Weighted cluster bounds for the ionic Hubbard model on a chain with four-rings and four sites per cell at n = 5/8

Spin-½ electrons move on an infinite one-dimensional lattice with sites A, B, C and D in each cell. Each cell's bonds, with the far end's cell offset in brackets, are of three types:
  α: A–B, A–B(1)
  β: A–C, A–C(1)
  γ: B–D
Coordination numbers are 4 for A, 3 for B, 2 for C, and 1 for D.

  H = −Σ_bonds t T_ij + Σ_sites [U d_i + ε n_i],

with T_ij = Σ_σ (c†_iσ c_jσ + h.c.), n_i = n_i↑ + n_i↓ and d_i = n_i↑ n_i↓. Here t = 1 and U = 4; ε = −1 on A and D; ε = 1 on B and C. There are n = 5/8 electrons per site, or 5/2 per cell, and e is the ground-state energy per site. How well do clusters of 2 to 7 sites, and stars, bound e from below?

Bounds are rounded outwards (lower ones down, upper ones up), and levels are rounded down unless marked “about”. Unless stated otherwise, gaps and percentages come from the printed numbers.

Single bonds. Sharing each site's terms equally among its bonds writes H − μ Σ n_i, with μ = −1.5, as a sum of two-site operators h.
  α, 2 per cell (1 = A, 2 = B): h = −T_12 + d_1 + (4/3) d_2 + 0.125 n_1 + (5/6) n_2. With N = 0 to 4 electrons the lowest levels are 0, 23/48 − (1/48)√2593 ≥ −0.5817, −0.6455, 125/48 − (1/48)√2929 ≥ 1.4766 and 4.25.
  β, 2 per cell (1 = A, 2 = C): h = −T_12 + d_1 + 2 d_2 + 0.125 n_1 + 1.25 n_2. The levels are 0, 0.6875 − 0.0625√337 ≥ −0.4599, −0.3168, 3.5625 − 0.0625√545 ≥ 2.1034 and 5.75.
  γ, 1 per cell (1 = B, 2 = D): h = −T_12 + (4/3) d_1 + 4 d_2 + (5/6) n_1 + 0.5 n_2. The levels are 0, 2/3 − (1/6)√37 ≥ −0.3472, 0.2017, 14/3 − (1/6)√85 ≥ 3.1300 and 8.
A cell has ⟨Σ n_i⟩ = 2.5, so e ≥ [2 × (−0.6455) + 2 × (−0.4599) − 0.3472 − 1.5 × 2.5]/4 = −1.5770.

Stars. Give each site its own terms and half of each of its bonds. Its neighbours then enter through a single orbital 2, with hopping ½√(Σt²).
  A: Σt² = 4 × 1², so h = −T_12 + 4 d_1 − n_1, with lowest level −2.3235 at N = 2.
  B: Σt² = 3 × 1², so h = −√0.75 T_12 + 4 d_1 + n_1, with lowest level −0.8945 at N = 2.
  C: Σt² = 2 × 1², so h = −√0.5 T_12 + 4 d_1 + n_1, with lowest level −0.6617 at N = 2.
  D: Σt² = 1², so h = −0.5 T_12 + 4 d_1 − n_1, with lowest level −1.4812 at N = 2.
So e ≥ [−2.3235 − 0.8945 − 0.6617 − 1.4812]/4 ≥ −1.3403.

Upper bounds come from trial states. Uncorrelated sites, filled at random so as to minimize just the on-site terms, have energy −0.375. A Hartree–Fock state (local spins up to 0.45, a net spin of 0.12 per site) gives e ≤ −0.9723. Matrix-product states of bond dimension 16, 40 and 100 give e ≤ −1.0283, −1.0363 and −1.0379. A gap is the distance from a lower bound to −1.0379, relative to the energy −0.375 + 1.0379 = 0.6629 gained over the uncorrelated sites.

Anderson's clusters. Averaging a ground state over the lattice's symmetries keeps its energy and gives equivalent terms equal means. So if a cluster operator h has the same total coefficient, for each type of term, as one cell of H − μ Σ n_i, then 4e − 2.5μ = ⟨h⟩, which is at least the lowest level λ of h over all sectors of particle number and Sᶻ. Each bound has its own best μ, and a cluster's means refer to a mixture of the lowest states of h with the right density. Several clusters (I, II, …) may share h, and then their λ add. In equal sharing, each of them counts once for every symmetric copy that it has per cell. The table gives the lower bound on e when each total is shared equally, and when the shares are optimized. Sites are named by position, so B1 is site B of cell 1.
row | sites | shape | bonds | largest sector | equal weights | optimized | gap | seconds
(a) | A0 B0 C0; A0 B0 D0 | path; path | 1α 1β; 1α 1γ | 9 | −1.5322 | −1.4587 | 63% | <0.1
(b) | A0 B0 D0; A0 A1 C1 | path; path | 1α 1γ; 2β | 9 | −1.4209 | −1.4171 | 57% | <0.1
(c) | A0 B0 C0 D0 | path | 1α 1β 1γ | 36 | −1.3470 | −1.3470 | 47% | <0.1
(d) | A0 A1 B1 C1 D1 | 4-ring, one dangling site | 2α 2β 1γ | 100 | −1.1482 | −1.1482 | 17% | <0.1
(e) | A0 B0 A1 B1 C1 D1 | 4-ring, two dangling sites | 3α 2β 1γ | 400 | −1.1563 | −1.1301 | 14% | 0.5
(f) | A0 C0 A1 B1 C1 D1 | 4-ring, two dangling sites | 2α 3β 1γ | 400 | −1.1267 | −1.1194 | 12% | 0.4
(g) | A0 B0 C0 A1 B1 C1 D1 | 4-ring, three dangling sites | 3α 3β 1γ | 1225 | −1.1607 | −1.1043 | 10% | 1
With equal weights (e) and (g) each lose to some smaller cluster. Optimized, (f) with 6 sites beats every equal-weight row.

Number the sites as listed, from 1. Row (a) has bonds α 12, β 13 in I and α 12, γ 23 in II. Its optimized weights, at μ = −0.89, round to
  h on I = −1.25 T_12 − 2 T_13 + 4.1 d_1 + 0.91 d_2 + 4 d_3 − 0.03 n_1 + 1.25 n_2 + 1.89 n_3.
  h on II = −0.75 T_12 − T_23 − 0.1 d_1 + 3.09 d_2 + 4 d_3 − 0.08 n_1 + 0.64 n_2 − 0.11 n_3.
With 0, 1, 2, … electrons the lowest levels are about 0.00, −1.68, −1.959, −0.17, 2.28, 7.96, 15.23 on I; 0.00, −1.03, −1.651, −1.654, −0.77, 3.02, 7.89 on II. The proved minima give e ≥ [−1.9588 − 1.6538 − 0.89 × 2.5]/4 = −1.4594. A separate certificate, not shown, has less rounded coefficients, and its own minima over all particle numbers give −1.4587.

Row (e) has bonds α 12 14 34, β 15 35, γ 46. Its optimized weights, at μ = −0.11, round to
  h = −0.34 T_12 − 0.86 T_14 − 0.8 T_34 − 1.08 T_15 − 0.92 T_35 − T_46 + 2.44 d_1 + 1.56 d_3 − 0.23 d_2 + 4.23 d_4 + 4 d_5 + 4 d_6 − 0.55 n_1 − 0.34 n_3 + 0.22 n_2 + 0.89 n_4 + 1.11 n_5 − 0.89 n_6.
The levels are about 0.00, −1.92, −3.48, −4.246, −4.245, −4.242, −3.83, −2.89, −1.60, 1.44, 5.26, 10.82, 16.88. The proved minimum gives e ≥ [−4.2460 − 0.11 × 2.5]/4 ≥ −1.1303. A separate certificate with less rounded coefficients gives −1.1301.

Row (f) has bonds α 14 34, β 12 15 35, γ 46. Its optimized weights, at μ = −0.21, round to
  h = −1.05 T_14 − 0.95 T_34 − 0.51 T_12 − 0.82 T_15 − 0.67 T_35 − T_46 + 2.59 d_1 + 1.41 d_3 + 4 d_4 + 0.44 d_2 + 3.56 d_5 + 4 d_6 − 0.52 n_1 − 0.27 n_3 + 1.21 n_4 + 0.38 n_2 + 0.83 n_5 − 0.79 n_6.
The levels are about 0.00, −1.86, −3.34, −3.954, −3.951, −3.67, −2.66, −1.54, −0.11, 2.67, 6.58, 11.58, 17.68. The proved minimum gives e ≥ [−3.9545 − 0.21 × 2.5]/4 ≥ −1.1199. A separate certificate with less rounded coefficients gives −1.1194.

Row (g) has bonds α 12 15 45, β 13 16 46, γ 57. In its certificate, at μ = −0.04, h is the sum over rows of the coefficient times the average of the operators.
operators | equal share | mean at equal shares (uncertified) | optimized coefficient, rounded
T_ij on α bonds, total −2:
  T_12 | 1/3 | 1.05 | −0.3
  T_15 | 1/3 | 0.57 | −1
  T_45 | 1/3 | 0.91 | −0.7
T_ij on β bonds, total −2:
  T_13 | 1/3 | 1.05 | −0.43
  T_16 | 1/3 | 0.91 | −0.89
  T_46 | 1/3 | 0.68 | −0.68
d_i on A, total 4:
  d_1 | 1/2 | 0.20 | 3
  d_4 | 1/2 | 0.06 | 1
d_i on B, total 4:
  d_2 | 1/2 | 0.01 | 0.18
  d_5 | 1/2 | 0.03 | 3.82
d_i on C, total 4:
  d_3 | 1/2 | 0.01 | 0.55
  d_6 | 1/2 | 0.01 | 3.45
n_i on A, total −0.96:
  n_1 | 1/2 | 1.02 | −0.73
  n_4 | 1/2 | 0.82 | −0.23
n_i on B, total 1.04:
  n_2 | 1/2 | 0.32 | 0.05
  n_5 | 1/2 | 0.46 | 0.99
n_i on C, total 1.04:
  n_3 | 1/2 | 0.32 | 0.16
  n_6 | 1/2 | 0.34 | 0.88
The terms that leave no choice add −T_57 + 4 d_7 − 0.96 n_7.
The levels are about 0.00, −1.94, −3.46, −4.17, −4.317, −4.317, −4.13, −3.82, −3.06, −2.07, −0.83, 1.97, 5.70, 10.62, 16.32. The proved minimum gives e ≥ [−4.3174 − 0.04 × 2.5]/4 ≥ −1.1044. A separate certificate with less rounded coefficients gives −1.1043. Equal weights let ⟨T_12⟩ exceed ⟨T_15⟩ by 0.48, and the optimum brings both to about 0.79.

Reweighting (g) gains 0.0564, or 46% of its gap at equal weights. By the unrounded bounds of separate runs, reweighting only d_i gives 34% of that gain, only n_i gives 19% and only T_ij gives 16%. Reweighting all but d_i gives 74%, all but n_i gives 53% and all but T_ij gives 38%.

The gap 0.0664 of (g) splits among the terms of H by the difference of their uncertified means:
term | coefficient per site | mean in the bound | in the best trial state | part of the gap
T_ij on α bonds | −0.5 | 0.7937 | 0.7248 | 0.034
T_ij on β bonds | −0.5 | 0.8441 | 0.7769 | 0.034
T_ij on γ bonds | −0.25 | 0.6551 | 0.6447 | 0.003
d_i on A | 1 | 0.1090 | 0.1159 | 0.007
n_i on A | −0.25 | 0.8772 | 0.8923 | −0.004
n_i on B | 0.25 | 0.3838 | 0.3737 | −0.003
n_i on C | 0.25 | 0.3284 | 0.3190 | −0.002
n_i on D | −0.25 | 0.9107 | 0.9151 | −0.001
Three smaller terms, not listed, make up −0.002.

Result: −1.1043 ≤ e ≤ −1.0379, a gap of 10%. The lower bound comes from the separate certificate for row (g). The best mean-field energy found, −0.9723, is too high by 0.0656 to 0.1320.